Casimir bounds for spins 1/2 on a triangle of triangles

All 9 sites have spin s = 1/2. H = Σ J Sᵢ·Sⱼ over 12 bonds:
J = 3 on 1–3, 4–6, 7–9
J = 1 on 1–2, 1–9, 2–3, 3–4, 4–5, 5–6, 6–7, 7–8, 8–9
Bound E₀, the lowest of its 512 energies, by splitting H into solvable pieces.

Bounds are rounded outwards (lower ones down, upper ones up). Gaps, the slack and its shares come from the printed numbers.

If H is a sum of pieces, E₀ is at least the sum of their lowest eigenvalues. S(A) sums the spins on the sites A, so S(A)² = Σ s(s+1) + 2Σ Sᵢ·Sⱼ. Two such spins of sizes a and b, coupled to c (written a ⊗ b → c), have S(A)·S(B) = [c(c+1) − a(a+1) − b(b+1)]/2. Images are under the 6 symmetries generated by (1 3)(4 9)(5 8)(6 7) and (1 4 7)(2 5 8)(3 6 9).

Minimizing each bond, E₀ ≥ −9×(1/2)×(1/2 + 1) − 3×3×(1/2)×(1/2 + 1) = −13.5. That would need S₁·S(2,3,9) = −3×0.75 = −2.25, below its minimum −1.25.

A star is a site with some of its neighbours. A linear program shares the couplings among stars:
  S₁·S(2,3) ≥ −(1/2)×(1 + 1) = −1; likewise S₃·S(1,2), S₄·S(5,6), S₆·S(4,5), S₇·S(8,9) and S₉·S(7,8)
  0.5 S₁·S(3,9) ≥ −0.5×(1/2)×(1 + 1) = −0.5; likewise S₃·S(1,4), S₄·S(3,6), S₆·S(4,7), S₇·S(6,9) and S₉·S(1,7)
Pairs in several pieces get their full J: 2×1 + 2×0.5 = 3 on 1–3; 2×0.5 = 1 on 1–9 (and pairs equivalent by symmetry). So E₀ ≥ −6×1 − 6×0.5 = −9. No weights do better: ⟨Sᵢ·Sⱼ⟩ = −0.25 on 1–2, 1–9, 2–3, 3–4, 4–5, 5–6, 6–7, 7–8, 8–9; −0.75 on 1–3, 4–6, 7–9 obeys all such inequalities at this energy. But it makes S(1,2,3)² = 2.25 + 2×(−2×0.25 − 0.75) = −0.25, below its minimum 0.75.

Adding triangles:
  0.5 S₁·S(3,9) ≥ −0.5×(1/2)×(1 + 1) = −0.5; likewise S₃·S(1,4), S₄·S(3,6), S₆·S(4,7), S₇·S(6,9) and S₉·S(1,7)
  0.5 S(1,2,3)² ≥ 0.5×(1/2)×(3/2) = 0.375; likewise S(4,5,6)² and S(7,8,9)²
  S₁·S₃ ≥ −(1/2)×(1/2 + 1) = −0.75; likewise S₄·S₆ and S₇·S₉
Pairs in several pieces get their full J: 2×1 + 2×0.5 = 3 on 1–3; 2×0.5 = 1 on 1–9 (and pairs equivalent by symmetry). Subtract the squares' s(s+1) terms, 4.5×0.75 = 3.375. So E₀ ≥ −6×0.5 + 3×0.375 − 3×0.75 − 3.375 = −7.5.

Any state's mean energy bounds E₀ from above. A collinear state with 3, 6, 9 down frustrates 1–2, 4–5, 7–8 and gives −3×0.75 − 6×0.25 + 3×0.25 = −3. In a coupled state Sᵢ acts as gᵢS(A) (projection theorem), with g = 1 at first. Joining A to B adds the energy K times the product S(A)·S(B), where K = Σ J gᵢgⱼ over the bonds between them:
  S₇ with S₉, 1/2 ⊗ 1/2 → 0: product (0 − 0.75 − 0.75)/2 = −0.75, K = 3, energy −2.25.
  S₂ with S₅, 1/2 ⊗ 1/2 → 0: product (0 − 0.75 − 0.75)/2 = −0.75, K = 0, energy 0.
  S₁ with S₃, 1/2 ⊗ 1/2 → 0: product (0 − 0.75 − 0.75)/2 = −0.75, K = 3, energy −2.25.
  S₄ with S₆, 1/2 ⊗ 1/2 → 0: product (0 − 0.75 − 0.75)/2 = −0.75, K = 3, energy −2.25.
So E₀ ≤ −3×2.25 = −6.75, with S = 1/2 carried by S₈.

method | certified E₀ | relative gap to −6.8712
12 bonds | ≥ −13.5000 | 96.5%
+ 27 stars | ≥ −9.0000 | 31%
+ 3 triangles | ≥ −7.5000 | 9.2%
+ mixtures of S(A)², S(B)², S(A)·S(B) (<0.1 s) | ≥ −7.5000 | 9.2%
SDP, ⟨O†O⟩ ≥ 0 for O linear in the spins (8 moments, <0.1 s) | ≥ −9.3751 | 36%
SDP, O quadratic (80 moments, <0.1 s) | ≥ −6.8759 | 0.068%
collinear | ≤ −3.0000 | 56%
coupled | ≤ −6.7500 | 1.8%
diagonalization (blocks ≤ 48, <0.1 s) | −6.8713 to −6.8712 | 0

Uncertified ⟨Sᵢ·Sⱼ⟩, averaged over images, in one of the degenerate ground states (coupled state in brackets): −0.003 (0.000) on 1–2, −0.731 (−0.750) on 1–3, −0.091 (0.000) on 1–9. The last split's slack, −6.8712 + 7.5 = 0.6288, divides among its pieces by how far their means in that state (from unrounded correlations) exceed their minima:
piece | mean | minimum | share with images
0.5 S₁·S(3,9) | −0.411 | −0.5 | 85%
S₁·S₃ | −0.731 | −0.75 | 9%
0.5 S(1,2,3)² | 0.388 | 0.375 | 6%

Diagonalization finds S = 1/2 for the ground state. It puts other total spins, led by 3/2, above −6.8671, so at least 0.0041 higher.